Ranking 5 shapes of H₅⁴⁺

Shape I: Sites 1–5 are fixed at (0,1,0), (1,0,0), (1,2,0), (2,0,1) and (2,2,1), in units of 1.6/√2.
Shape II: Sites 1–5 are fixed at (0,0,1), (0,2,1), (1,1,0), (2,2,1) and (3,3,2), in units of 1.6/√3.
Shape III: Sites 1–5 are fixed at (0,1,0), (0,2,1), (1,0,0), (2,1,0) and (3,1,1), in units of 1.6/√2.
Shape IV: Sites 1–5 are fixed at (0,0,0), (1,1,0), (2,0,0), (3,1,0) and (3,2,1), in units of 1.6/√2.
Shape V: Sites 1–5 are fixed at (0,0,1), (0,1,0), (1,0,0), (1,2,0) and (2,2,1), in units of 1.6/√2.
Each site holds a proton. An electron in ℝ³ has H = −½Δ − Σ Zᵢ/rᵢ in atomic units, Zᵢ being the 5 charges and rᵢ its distances to them. How do I, II, III, IV and V rank by the ground energy E, and by E + U with the nuclear repulsion U?

Bounds are rounded outwards (lower ones down, upper ones up). Differences and the percentage come from the printed bounds.

First, each one's point group, its repulsion, and the upper bound from an atomic orbital exp(−Zᵢrᵢ) on the best site:
I (Cs): U = 4/1.6 + 2/√5.12 + 4/√7.68 is in [4.8272, 4.8273]. Site 2 feels the potential 2/1.6 + 1/2.26 + 1/2.77 ≈ 2.05, and gives E ≤ −2.39.
II (C₁): U = 4/1.6 + 2/√(10.24/3) + 1/√(20.48/3) + 1/√(28.16/3) + 1/3.2 + 1/√(48.64/3) is in [4.8525, 4.8526]. Site 4 feels the potential 2/1.6 + 1/1.85 + 1/2.61 ≈ 2.17, and gives E ≤ −2.49.
III (C₁): U = 4/1.6 + 1/√5.12 + 3/√7.68 + 2/√12.8 is in [4.5834, 4.5835]. Site 4 feels the potential 2/1.6 + 1/2.26 + 1/2.77 ≈ 2.05, and gives E ≤ −2.39.
IV (C₁): U = 4/1.6 + 2/√5.12 + 2/√7.68 + 1/√12.8 + 1/√17.92 is in [4.6213, 4.6214]. Site 2 is as in I.
V (C₁): U = 5/1.6 + 1/√5.12 + 3/√7.68 + 1/3.2 is in [4.9619, 4.9620]. Site 2 feels the potential 3/1.6 + 1/2.77 ≈ 2.24, and gives E ≤ −2.53.

By Lieb's monotonicity theorem, E can't fall if none of the 10 distances shrinks.
E(I) ≤ E(III): sending I's sites 1–5 to III's 3, 1, 4, 2, 5 stretches R₂₅ from 2.77 to 3.58 and R₄₅ from 2.26 to 3.58.
E(V) ≤ E(III): sending V's sites 1–5 to III's 2, 3, 1, 4, 5 stretches R₁₂ from 1.6 to 2.77, R₁₅ from 3.2 to 3.58 and R₃₅ from 2.77 to 3.58.
E(V) ≤ E(IV): sending V's sites 1–5 to IV's 1, 3, 2, 4, 5 stretches R₁₂ from 1.6 to 2.26, R₁₄ from 2.77 to 3.58 and R₁₅ from 3.2 to 4.23.

Write E = −k²/2. Relative to −½Δ + k²/2, each k/rᵢ has the eigenvalue 1/n on the nth shell of Sturmians (hydrogen orbitals with exponent k) about its site. Raising these to 1/(N+1) past shell N can only strengthen the attraction, and dropping them only weaken it, so finite matrices enclose E (Birman–Schwinger). The table has these enclosures, and how many of the 10 pairs they order.
N | I | II | III | IV | V | by E | by E+U | time
2 | [−3.19, −2.00] | [−3.26, −2.07] | [−3.16, −1.90] | [−3.18, −1.92] | [−3.27, −2.09] | 0 | 0 | 60 ms
4 | [−2.85, −2.73] | [−2.93, −2.75] | [−2.77, −2.59] | [−2.79, −2.61] | [−2.94, −2.80] | 2 | 2 | 0.1 s
6 | [−2.825, −2.798] | [−2.896, −2.861] | [−2.737, −2.702] | [−2.760, −2.725] | [−2.917, −2.888] | 8 | 9 | 0.3 s
9 | [−2.8186, −2.8101] | [−2.8882, −2.8787] | [−2.729, −2.718] | [−2.752, −2.741] | [−2.9101, −2.9015] | 10 | 10 | 4.5 s

With the best bounds above, the differences in E are II − V in [0.013, 0.032], I − II in [0.060, 0.079], IV − I in [0.058, 0.078] and III − IV in [0.012, 0.034]. So V < II < I < IV < III. The widest enclosure is 6.4% of the least difference between V and III, 0.1725. The differences in E + U are IV − III in [0.003, 0.026], II − IV in [0.083, 0.105], I − II in [0.034, 0.053] and V − I in [0.034, 0.052]. So III < IV < II < I < V. II beats I although its nuclei repel more.